Freezing one spin at a time: a lower bound for a 12-site piece of the triangular lattice in the Hubbard model

The sites, with one orbital each, lie on a triangular grid:

       1       2
     3   4   5   6
   7       8   9
10  11      12

The 18 nearest-neighbour bonds are 3–4–5–6, 8–9, 10–11, 1–3, 1–4, 2–5, 2–6, 3–7, 4–8, 5–8, 5–9, 6–9, 7–10, 7–11, 8–12 and 9–12. The Hamiltonian is H = −Σ tᵢⱼhᵢⱼ + U Σ nᵢ↑nᵢ↓, where hᵢⱼ = Σσ (c†ᵢσ cⱼσ + h.c.) hops along a bond. The hopping tᵢⱼ is 0.3 on 8–12, and 1 on the other bonds, with U = 4.

We bound E₀, the lowest energy of this finite lattice model with six electrons, from below using only 12×12 matrices.

Bounds are rounded outwards (lower ones down, upper ones up), unless marked “about”. Gaps and percentages come from the printed numbers.

The one-electron levels are −3.415, −2.353, −1.740, −0.958, −0.288, 0.494, 0.641, 1, 1.283, 1.539, 1.708 and 2.089, so six free electrons close a shell below a gap of 0.782. Minimizing the one-body part and the interaction separately gives about −15.02. From above, the best determinant found, which breaks spin symmetry with |n↑ − n↓| up to 0.28, gives −11.675 and a Lanczos vector of spin 0 over 48,400 determinants gives E₀ ≤ −12.694, a correlation energy of 1.019.

Every multiplet has a state with three electrons of each spin. Write H = H↑ + H↓, where H↑ has the up spins' one-body terms and half of the interaction. The down electrons don't move in H↑ (a Falicov–Kimball model), so its minimum is found by freezing them on three sites, raising those by 2, and filling the lowest three levels. H↓ has the same minimum. There are 220 patterns, in 175 symmetry classes, and all were bounded in interval arithmetic in 0.01 s. These are the lowest eight and the highest two. A bond is cut if just one of its ends holds a frozen electron.

frozen on | equivalent patterns | bonds cut | moving electrons there | energy ≥
{2, 8, 12} | 1 | 6 | 0.15 | −7.0768
{2, 6, 12} | 1 | 5 | 0.13 | −7.0518
{1, 2, 12} | 1 | 6 | 0.17 | −6.9578
{8, 9, 12} | 1 | 4 | 0.17 | −6.9509
{2, 9, 12} | 1 | 6 | 0.19 | −6.9486
{2, 10, 12} | 2 | 6 | 0.18 | −6.9105
{6, 8, 12} | 1 | 7 | 0.21 | −6.9091
{2, 3, 12} | 1 | 7 | 0.20 | −6.8863
{4, 7, 10} | 2 | 7 | 0.38 | −6.0032
{3, 4, 7} | 1 | 6 | 0.48 | −6.0012

With {2, 8, 12} frozen, the filled levels are −3.072, −2.313 and −1.692, and the next is 0.053. Before rounding, the filled levels add up to the table's first energy, so E₀ ≥ 2×(−7.0768) = −14.1536. That closes 37% of the distance from −15.02 to the upper bound and leaves 143% of the correlation energy.

Nothing yet makes the frozen and the moving electrons share one density, as the two spins do at Sᶻ = 0 in any multiplet. Adding Σ wᵢ(nᵢ↑ − nᵢ↓) to H↑ and subtracting it from H↓ leaves H unchanged, and keeps the halves mirror images. A moving electron now pays wᵢ and a frozen one −wᵢ. The table gives mean densities per spin and site for the pattern above, each rounded on its own, and tuned values of w, with w₁ = 0.

equivalent sites | frozen | moving | trial state | w
1 | 0 | 0.30 | 0.28 | 0
2 | 1 | 0.05 | 0.15 | −0.1
3 | 0 | 0.33 | 0.30 | 0.09
4 | 0 | 0.36 | 0.33 | 0.19
5 | 0 | 0.33 | 0.26 | 0.18
6 | 0 | 0.25 | 0.22 | −0.04
7 | 0 | 0.36 | 0.34 | 0.16
8 | 1 | 0.08 | 0.19 | −0.07
9 | 0 | 0.28 | 0.23 | 0.15
10, 11 | 0 | 0.32 | 0.32 | 0.02
12 | 1 | 0.02 | 0.06 | −0.27

lowest patterns now | bonds cut | filled levels' sum ≥ | Σw over the pattern | energy ≥
{2, 5, 6} | 4 | −6.5292 | 0.04 | −6.5692
{4, 8, 9} | 8 | −6.2965 | 0.27 | −6.5665
{7, 10, 11} | 1 | −6.3653 | 0.2 | −6.5653
{1, 3, 4} | 3 | −6.2842 | 0.28 | −6.5642
{4, 5, 9} | 9 | −6.0417 | 0.52 | −6.5617
{1, 3, 9} | 7 | −6.3214 | 0.24 | −6.5614

So E₀ ≥ 2×(−6.5692) = −13.1384, and the gap shrinks by 70%, to 44% of the correlation energy. For other U and electron numbers N the same steps give:

U | N | a lowest pattern at w = 0 | bonds cut | E₀ ≥ | with tuned w | E₀ ≤ (determinant)
−4 | 6 | {4, 7, 9} | 11 | −20.689 | −20.336 | −18.661
0.5 | 6 | {2, 8, 12} | 6 | −14.868 | −14.618 | −14.587
2 | 6 | {2, 8, 12} | 6 | −14.504 | −13.660 | −13.313
8 | 6 | {2, 6, 12} | 5 | −13.735 | −12.802 | −9.704
16 | 6 | {2, 6, 12} | 5 | −13.436 | −12.563 | −8.404
4 | 2 | {10} | 2 | −6.830 | −6.421 | −6.225
4 | 4 | {2, 12} | 4 | −11.248 | −10.716 | −10.138
4 | 8 | {1, 5, 10, 12} | 11 | −13.905 | −13.625 | −11.854
4 | 10 | {1, 6, 8, 10, 12} | 11 | −12.362 | −12.122 | −9.861
4 | 12 | {2, 4, 5, 7, 9, 10} | 12 | −9.125 | −8.652 | −6.075